Band bottom of a body-centred tetragonal array of antidots with space group I4̄

A particle in the infinite continuum has H = −∇²/(4π²) + V. The cell is spanned by perpendicular vectors of lengths 1, 1 and 0.8, with the extra translation (1/2, 1/2, 1/2). With centres in fractional coordinates, V = 0.8 in cubes of side 0.28 (parallel to the axes) centred at (0.15, 1/4, 0.3), (1/4, 0.65, 0.2), (1/4, 0.85, 0.7) and (0.35, 1/4, 0.8); and V = 0 elsewhere. Bound its least energy E₀.

Bounds are rounded outwards (lower ones down, upper ones up), and each term in a sum's upper bound is rounded up. Percentage widths come from the printed numbers.

The cubes fill f = 8×0.28³/0.8 ≈ 0.21952 of the cell. So ⟨V⟩ ≈ 0.175616, its variance is σ² ≈ 0.10965, and 0 ≤ E₀ ≤ 0.1757. Wave vectors are listed in the reciprocal basis, so exp(2πi G·r) is periodic for integers G = (h, j, l) with h + j + l even, and |G|² = h² + j² + 1.5625l². The ground state is periodic, and every wave but the constant has kinetic energy t = |G|² ≥ 2. Temple's bound is ⟨V⟩ − σ²/(2 − ⟨V⟩) ≥ 0.1155. Capping all those t at 2 lowers H to 2 + V minus 2 times the projector on the constant. So E is a lower bound if 2 + V − E is positive, with harmonic mean at least 2. At E = 0.1316 that mean is 1/(0.21952/2.6684 + 0.78048/1.8684) ≈ 2.00003.

The Fourier coefficients are V(G) = V f F S, where F is the product of sin x/x at x = π × side × each Cartesian component of G, and S is the mean of exp(−2πi G·r) over the centres. Let w sum |V(G)|² over a set of equivalent G, so that by Parseval the w total σ². Among the first shells, it vanishes for (1, 1, 0). Off the constant, H ≥ t, so by the Schur complement any E below 2 with Σ w/(t − E) ≤ ⟨V⟩ − E is a lower bound. Try E = 0.1566, with F and w calculated from unrounded values:

G | count | t | F | S | w | w/(t − 0.1566) ≤
(1, 0, 1) | 8 | 2.5625 | 0.710 | −0.091 − 0.280i | 0.01074 | 0.00447
(2, 0, 0) | 4 | 4 | 0.558 | −0.655 | 0.01647 | 0.00429
(0, 0, 2) | 2 | 6.25 | 0.368 | −0.809 | 0.00546 | 0.00090
(2, 1, 1) | 8 | 6.5625 | 0.396 | 0.238 + 0.173i | 0.00335 | 0.00053
(1, 2, 1) | 8 | 6.5625 | 0.396 | −0.056 + 0.732i | 0.02087 | 0.00326
(2, 2, 0) | 4 | 8 | 0.312 | 0.309 | 0.00114 | 0.00015
(1, 1, 2) | 8 | 8.25 | 0.282 | −0.476i | 0.00445 | 0.00055

The remaining 0.0472, or 43% of σ², has t ≥ 10 and adds at most 0.00480. The total, 0.01895, is under ⟨V⟩ − E ≥ 0.01901, so E₀ ≥ 0.1566, which beats 0.1316.

Now keep all waves below t = Λ, and write [g] for a function's matrix in them. Schur's bound subtracts ([V²] − [V]²)/(Λ − E) from [V]. Capping the kinetic energy at Λ replaces [V] by [1/(Λ + V − E)]⁻¹ − Λ + E, since a positive g is at least [1/g]⁻¹. Either way, E is a lower bound if t plus that matrix has no eigenvalue below E.

waves | Λ | Ritz (upper) | Schur | capped | width/(⟨V⟩ − E₀) | time
1 | 2 | 0.176 | 0.117 | 0.131 | 319% | 4 ms
17 | 6.25 | 0.168 | 0.154 | 0.155 | 92% | 5 ms
47 | 10 | 0.1628 | 0.1584 | 0.1585 | 30% | 11 ms
167 | 22.25 | 0.1621 | 0.1604 | 0.1605 | 11% | 87 ms
369 | 38.6 | 0.16158 | 0.16102 | 0.16102 | 4.0% | 0.5 s
995 | 72 | 0.16149 | 0.16125 | 0.16125 | 1.7% | 9.2 s

So 0.16125 ≤ E₀ ≤ 0.16149. The table's percentages take ⟨V⟩ − E₀ as 0.014126. From 167 waves on, the width falls about as Λ^−1.6. The Ritz state has kinetic energy 0.013, and 19% of its weight in the cubes, which fill 22%.

Second-order perturbation theory has Σw/t ≈ 0.00419 + 0.00412 + 0.00087 + 0.00051 + 0.00318 + 0.00014 + 0.00054, plus at most 0.00472. Its energy, in [0.1573, 0.1621], isn't placed on either side of E₀ by these bounds.

At other strengths:

V scaled by | ⟨V⟩ | capped, one wave | E₀ from 369 waves
−1 | −0.1756 | −0.2434 | [−0.19209, −0.19143]
0.25 | 0.0439 | 0.0406 | [0.04294, 0.04299]
1 | 0.1756 | 0.1316 | [0.16102, 0.16158]
4 | 0.7025 | 0.2858 | [0.5083, 0.5151]